Moment bounds for two spin-3/2 ions joined by a ligand at 105°

The cluster has eight orbitals and 10 electrons, with model parameters in eV:
- ions A and B: orbitals d₁, d₂ and d₃ at ε = −5; U = 3, J = 0.5
- ligand L: orbitals x and y at ε = −6; U = 4, J = 1.2
Each atom has Σ εᵢnᵢ + U Σ nᵢ↑nᵢ↓, plus Kanamori's (U − 5J/2)nᵢnⱼ − 2J Sᵢ·Sⱼ + J(c†ᵢ↑c†ᵢ↓cⱼ↓cⱼ↑ + h.c.) for each pair of its orbitals. The hopping −t Σσ (c†ᵢσ cⱼσ + h.c.) has t = 0.79 for A(d₁)–L(x); t = −0.79 for B(d₁)–L(x); t = 0.61 for A(d₁)–L(y) and B(d₁)–L(y).

E(S) is this finite model's lowest energy with total spin S, measured from −33 eV, the rounded minimum without hopping. Do high-degree operators on single atoms or bilinears between atoms give the better lower bound?

Bounds are rounded outwards (lower ones down, upper ones up). Gaps and percentages come from the printed numbers, and those marked ≤ are rounded up.

Writing n(s) for n electrons with spin s, the interacting atoms have these lowest energies at and near their fillings:
- A and B: 2(0) at −7.5; 2(1) at −8.5; 3(1/2) at −9; 3(3/2) at −10.5; 4(0) at −7.5; 4(1) at −8.5
- L: 2(0) at −9.2; 2(1) at −11.6; 3(1/2) at −12; 4(0) at −12

Without hopping, a lowest state has 3(3/2) on A, 4(0) on L and 3(3/2) on B, at −10.5 − 12 − 10.5. With it, numerical eigenvectors give E(0) ≤ −0.8040, E(1) ≤ −0.80551, E(2) ≤ −0.80838 and E(3) ≤ −0.81264. For certified lower bounds we minimize ⟨H⟩ over symmetric moments that make ⟨X†Y⟩ positive semidefinite for X and Y in one list for the whole cluster, in a state annihilated by Σnᵢ − 10, by the total Sᶻ − S and S⁺, and by operators that lead to an impossible sector. The list always has 1, c, c† and the bilinears within each atom.

One route adds the bilinears between atoms, which gives the D, Q and G conditions. The other makes each interacting atom's density matrix positive, and adds the spin-½ parts of its cubic operators c†cc and quintic ones c†c†ccc, with adjoints, in which just one orbital, a hopping one, appears an odd number of times. For example, with A's orbitals numbered in order, the commutator of c₁↑ with that atom's energy is −5c₁↑ + 3n₁↓c₁↑ + 1.5n₂↑c₁↑ + 2n₂↓c₁↑ − 0.5S⁻₂c₁↓ + 0.5c†₁↓c₂↓c₂↑ + 1.5n₃↑c₁↑ + 2n₃↓c₁↑ − 0.5S⁻₃c₁↓ + 0.5c†₁↓c₃↓c₃↑. Spin dressing adds Sᶻc↑ + S⁻c↓, with an ion's spin and another atom's hopping electron.

constraints | moments for each S | seconds | E(1) ≥ | E(2) ≥ | E(3) ≥ | gap/|E(2)|
atomic density matrices | 249, 249, 249 | 0.5 | −1.135 | −1.045 | −0.8201 | 29%
those + cubic | 489, 489, 489 | 2.1 | −0.8991 | −0.8677 | −0.81265 | 7.3%
those + cubic + quintic | 1769, 1769, 1769 | 60 | −0.8874 | −0.8612 | −0.81265 | 6.5%
DQG | 364, 364, 364 | 0.9 | −0.8094 | −0.80844 | −0.81265 | ≤0.01%
DQG + atomic density matrices | 447, 447, 447 | 2.9 | −0.8090 | −0.80844 | −0.81265 | ≤0.01%
both routes | 1887, 1887, 1887 | 71 | −0.8088 | −0.80843 | −0.81265 | ≤0.01%
both + spin dressing | 2343, 2343, 2343 | 134 | −0.8066 | −0.80843 | −0.81265 | ≤0.01%

For the quintet, which hopping takes down to −0.808 eV, DQG ends within 0.06 meV, while the atomic route leaves 52.82 meV. The trial states put the quintet 4.26 meV above the septet, and the table proves at least 4.21 meV. These are some uncertified optimal moments for S = 2, each rounded on its own, where a hop is Σσ (c†c + h.c.).

mean of | first row | with cubic | DQG | last row | trial state, symmetrized
electrons in A(d₁) | 1.000 | 1.111 | 1.136 | 1.136 | 1.136
electrons in A(d₂) | 1.124 | 1.027 | 1.000 | 1.000 | 1.000
electrons in L(x) | 1.653 | 1.791 | 1.832 | 1.832 | 1.832
electrons in L(y) | 1.853 | 1.881 | 1.895 | 1.895 | 1.895
electrons in B(d₁) | 1.000 | 1.111 | 1.136 | 1.136 | 1.136
electrons in B(d₂) | 1.124 | 1.027 | 1.000 | 1.000 | 1.000
spin squared on A | 3.307 | 3.457 | 3.510 | 3.510 | 3.510
spin squared on B | 3.307 | 3.457 | 3.510 | 3.510 | 3.510
hop A(d₁)–L(x) | 0.929 | 0.629 | 0.543 | 0.543 | 0.543
hop A(d₁)–L(y) | 0.473 | 0.444 | 0.419 | 0.419 | 0.419
hop L(x)–B(d₁) | −0.929 | −0.629 | −0.543 | −0.543 | −0.543
hop L(y)–B(d₁) | 0.473 | 0.444 | 0.419 | 0.419 | 0.419
spin product of A and B | −0.457 | −0.576 | −0.690 | −0.690 | −0.690

Scaling every hopping changes the comparison as follows, leaving out S = 3 (within 1 meV throughout).

S | factor | E(S) ≤ | with cubic | gap | DQG | gap
1 | 0.25 | −0.061107 | −0.06187 | 1.2% | −0.061147 | 0.065%
1 | 0.5 | −0.23254 | −0.2427 | 4.4% | −0.23304 | 0.22%
1 | 2 | −2.4010 | −2.862 | 19% | −2.4533 | 2.2%
1 | 4 | −8.9749 | −9.097 | 1.4% | −9.0193 | 0.49%
2 | 0.25 | −0.061140 | −0.06165 | 0.83% | −0.061141 | ≤0.01%
2 | 0.5 | −0.23295 | −0.2395 | 2.8% | −0.23296 | ≤0.01%
2 | 2 | −2.40647 | −2.744 | 14% | −2.40726 | 0.033%
2 | 4 | −7.7282 | −7.984 | 3.3% | −7.7421 | 0.18%